Weighted clusters for the spin-1/2 ring-exchange model on a bond-depleted body-centred cubic lattice, J = (1, 1), K = 0.3

Spins 1/2 sit on an infinite body-centred cubic lattice with 1/3 of its bonds removed. Its 3D cell has three sites (A1, A2, B), and B(1,1,0) is B shifted by (1,1,0) cells. Each cell's eight bonds form two symmetry classes:
class 1, J₁ = 1: A1–B, A1–B(1,1,0), A2–B(1,0,1), A2–B(0,1,1) (making sheets)
class 2, J₂ = 1: A1–A2, A1–A2(−1,0,0), A1–A2(0,−1,0), A1–A2(−1,−1,0) (making sheets)
H = Σ J Sᵢ·Sⱼ + K Σ R counts each bond once, with K = 0.3 and ħ = 1. Each cell has a term R on the rings A1–A2(−1,0,0)–B(0,0,1)–A2(0,−1,0) and A1–A2–A1(1,1,0)–B(1,1,0). It is the cyclic permutation of the four spins plus its inverse. Bound the ground-state energy per site, e.

Bounds are rounded outwards (lower ones down, upper ones up). Unless stated otherwise, gaps and percentages come from the printed numbers.

Let c₁, c₂ be the means of ⟨S·S⟩ over each class and r that of ⟨R⟩ over the rings. Then e = (4/3)c₁ + (4/3)c₂ + 0.2 r. One bond has S·S = −3/4, 1/4 at total spin 0, 1, with levels −0.75, 0.25. R lies between −2 and 2. Term by term, e ≥ −(8/3) × 0.75 − (2/3) × 0.6 = −2.4000.

Any state bounds e from above. These repeat a unit along the given cell vectors, perhaps with commuting or disjoint gates on top, so that interval arithmetic can evaluate them on the infinite lattice.
optimized unit | repeated by | e ≤
six unentangled spins | (1,1,−2) (1,0,0) (0,1,0) | −0.6666
one 13-site and one 11-site cluster | (2,0,0) (1,1,−2) (0,2,0) | −0.7385
one 13-site and one 11-site cluster joined by six 4-site gates | (2,0,0) (1,1,−2) (0,2,0) | −0.7829

For Anderson's cluster bound, spread one cell's total couplings, 4 for c₁, 4 for c₂ and 0.6 for r, over the matching terms in a cluster, to make an operator W. Averaged over its symmetry copies, ⟨W⟩ = 3e in the ground state, so e ≥ λ/3 for its lowest eigenvalue λ. The weights can be tuned, and other terms added with weights that cancel over equivalent places, since neither changes that average. These are six of 50 clusters tried with tuned weights, each the best trade-off of bound and simplicity in its size range, except IV, picked as a weaker contrast:
I, a class-2 square with two of its 16 neighbours: A1, A2, A1(1,0,0), A2(0,−1,0), B(0,0,1), A2(−1,0,0)
II, a class-1 bond with five of its eight neighbours and one further site: A1, B, A2(−1,−1,0), A1(−1,−1,0), B(1,1,0), A2(−1,0,0), A2(0,−1,0), B(0,0,1)
III, A1 with its six neighbours and three further sites: A1, A2(−1,0,0), A2(0,−1,0), B(0,0,1), A2, A2(−1,−1,0), B, B(1,1,0), A1(1,1,0), A1(−1,−1,0)
IV, B with its four neighbours and six further sites: B, A1, A1(−1,−1,0), A2(−1,0,−1), A2(0,−1,−1), A1(0,0,−1), A2(−1,−1,0), B(1,1,0), B(1,−1,0), B(−1,1,0), B(−1,−1,0)
V, a class-1 bond with its eight neighbours and three further sites: A1, B, A2(−1,−1,0), A1(−1,−1,0), B(1,1,0), A2, A2(−1,0,−1), A2(0,−1,−1), A1(0,0,−1), A2(−1,0,0), A2(0,−1,0), B(0,0,1), A1(1,1,0)
VI, A1 with its six neighbours and nine further sites: A1, A2(−1,0,0), A2(0,−1,0), B(0,0,1), A2, A2(−1,−1,0), B, B(1,1,0), A1(1,1,0), A1(−1,−1,0), B(1,−1,1), B(−1,1,1), A1(1,0,0), A1(−1,0,0), A1(0,1,0), A1(0,−1,0)

The table has certified lower bounds on e, with the number of free weights in brackets. The gap is from a row's best bound to the best trial state's energy, relative to 0.8329, that state's depth below the infinite-temperature energy 0.05.
cluster | sites | bonds by class | equal weights | tuned weights | added pair terms | added four-site terms | gap | seconds
I | 6 | 2+5 | −1.1849 | −1.0621 (5) | −1.0612 (7) | −1.0551 (14) | 33% | 0.1
II | 8 | 5+4 | −1.0349 | −0.9734 (6) | −0.9576 (10) | −0.9530 (23) | 20% | 0.3
III | 10 | 6+6 | −0.9798 | −0.9175 (5) | −0.9104 (7) | −0.9100 (10) | 15% | 0.6
IV | 11 | 8+4 | −1.1429 | −1.0106 (1) | none free | none free | 27% | 0.3
V | 13 | 8+8 | −0.9775 | −0.9069 (13) | −0.8893 (32) | not run | 13% | 6
VI | 16 | 8+14 | −1.0766 | −0.9142 (8) | −0.8946 (23) | not run | 13% | 26
On V, tuned weights close 36% of the gap from −0.9775 and added pair terms 9.0%. The 10 sites of III beat the 11 of IV by 0.1006.

Number the sites of V from 1 to 13. Each row's terms share its weight evenly.
for | terms | equal weight | mean in a ground state of that W | tuned weight
c₁ | 1–2 | 0.5 | −0.104 | 1.29
c₁ | 1–5 | 0.5 | −0.154 | 1.01
c₁ | 2–4 | 0.5 | −0.259 | 0.42
c₁ | 2–7, 2–8 | 1 | −0.191 | 0.58
c₁ | 5–13 | 0.5 | −0.376 | 0.26
c₁ | 10–12, 11–12 | 1 | −0.376 | 0.44
c₂ | 1–3 | 0.5 | −0.194 | 0.85
c₂ | 1–6 | 0.5 | −0.154 | 0.84
c₂ | 1–10, 1–11 | 1 | −0.154 | 1.67
c₂ | 3–4 | 0.5 | −0.500 | 0.21
c₂ | 6–13 | 0.5 | −0.376 | 0.21
c₂ | 7–9, 8–9 | 1 | −0.326 | 0.22
r | 4–3–1–2 | 0.15 | −1.082 | 0.19
r | 1–6–13–5 | 0.15 | −1.383 | 0.17
r | 1–10–12–11 | 0.15 | −1.383 | 0.17
r | 9–7–2–8 | 0.15 | −1.653 | 0.07
Equal weights let c₂ be −0.500 on 3–4 but −0.154 on the equivalent 1–10. Tuning gives these two terms the weights 0.21 and 0.84, and both means become −0.297 in a mixture of the tuned W's lowest states. For total Sᶻ = 1/2, 3/2, 5/2, 7/2, 9/2, W's lowest levels are −2.7206, −2.7059, −2.6823, −2.4540, −2.0866, and no other sector goes below the least of them. With these rounded weights, interval Cholesky factorization proves W ≥ −2.7207, so e ≥ −0.9069.

That optimum still tells apart operators that the lattice makes equivalent. Added terms equalize the sets (a), (b) and (c) in turn, each the best of up to four tried, using six of the 19 further free weights.
set | added terms | mean just before its turn | weight
(a) | S·S on 1–12 | 0.221 | −0.155
(a) | S·S on 2–3 | 0.236 | 0.358
(a) | S·S on 2–9 | 0.216 | −0.734
(a) | S·S on 5–6 | 0.248 | 0.531
(b) | S·S on 1–9 | −0.212 | 0.245
(b) | S·S on 3–7, 3–8 | −0.276 | −0.101
(b) | S·S on 4–9 | −0.357 | −0.144
(c) | S·S on 2–13 | −0.244 | 0.044
(c) | S·S on 4–5 | −0.317 | −0.044
The 16 earlier weights are now 1.368, 1.063, 0.482, 0.467, 0.246, 0.374, 0.946, 0.926, 1.658, 0.249, 0.251, −0.03, 0.221, 0.178, 0.164, 0.037. With this rounding, W ≥ −2.6870, so e ≥ −0.8957, a gain of 0.0112. With unrounded weights, the three steps bring 54%, 41% and 5% of the gain. The table's −0.8893 comes from a separate certificate, with all 32 free weights tuned to seven decimals.

The best lower bound is the table's entry for V with added pair terms, whose certificate isn't printed. So −0.8893 ≤ e ≤ −0.7829, which is 0.1163 to 0.2227 below the unentangled state's −0.6666. Diagonalizing 18 sites with periods (2,1,−1) (1,0,1) (0,2,0) gives an uncertified −0.6570, which the upper bound rules out for the infinite lattice.
uncertified mean | optimum of cluster V | best trial state | difference × coefficient in e
c₁ | −0.3287 | −0.3018 | 0.0359
c₂ | −0.2984 | −0.2706 | 0.0371
r | −0.2656 | −0.0988 | 0.0334
The last column adds up to 0.1064, which is cluster V's gap.

Retuning cluster V, without added terms, at other values of K gives these bounds, beside its uncertified means:
K | e ≥ | c₁ | c₂ | r
−0.3 | −0.9684 | −0.35 | −0.30 | 0.49
−0.1 | −0.9161 | −0.36 | −0.31 | 0.29
0.1 | −0.8923 | −0.36 | −0.31 | 0.06
0.5 | −1.0022 | −0.29 | −0.24 | −0.90
0.7 | −1.1318 | −0.28 | −0.20 | −1.03
1.1 | −1.4234 | −0.27 | −0.17 | −1.14
Used as a trial state at another K, the original ground state has energy e + ((2/3)r)(K − 0.3), which can't be below that row's bound. Since e ≤ −0.7829, K = 1.1 gives r ≥ (−1.4234 + 0.7829)/(8/15) ≥ −1.201 and K = −0.3 gives r ≤ (−0.9684 + 0.7829)/(−0.4) ≤ 0.464.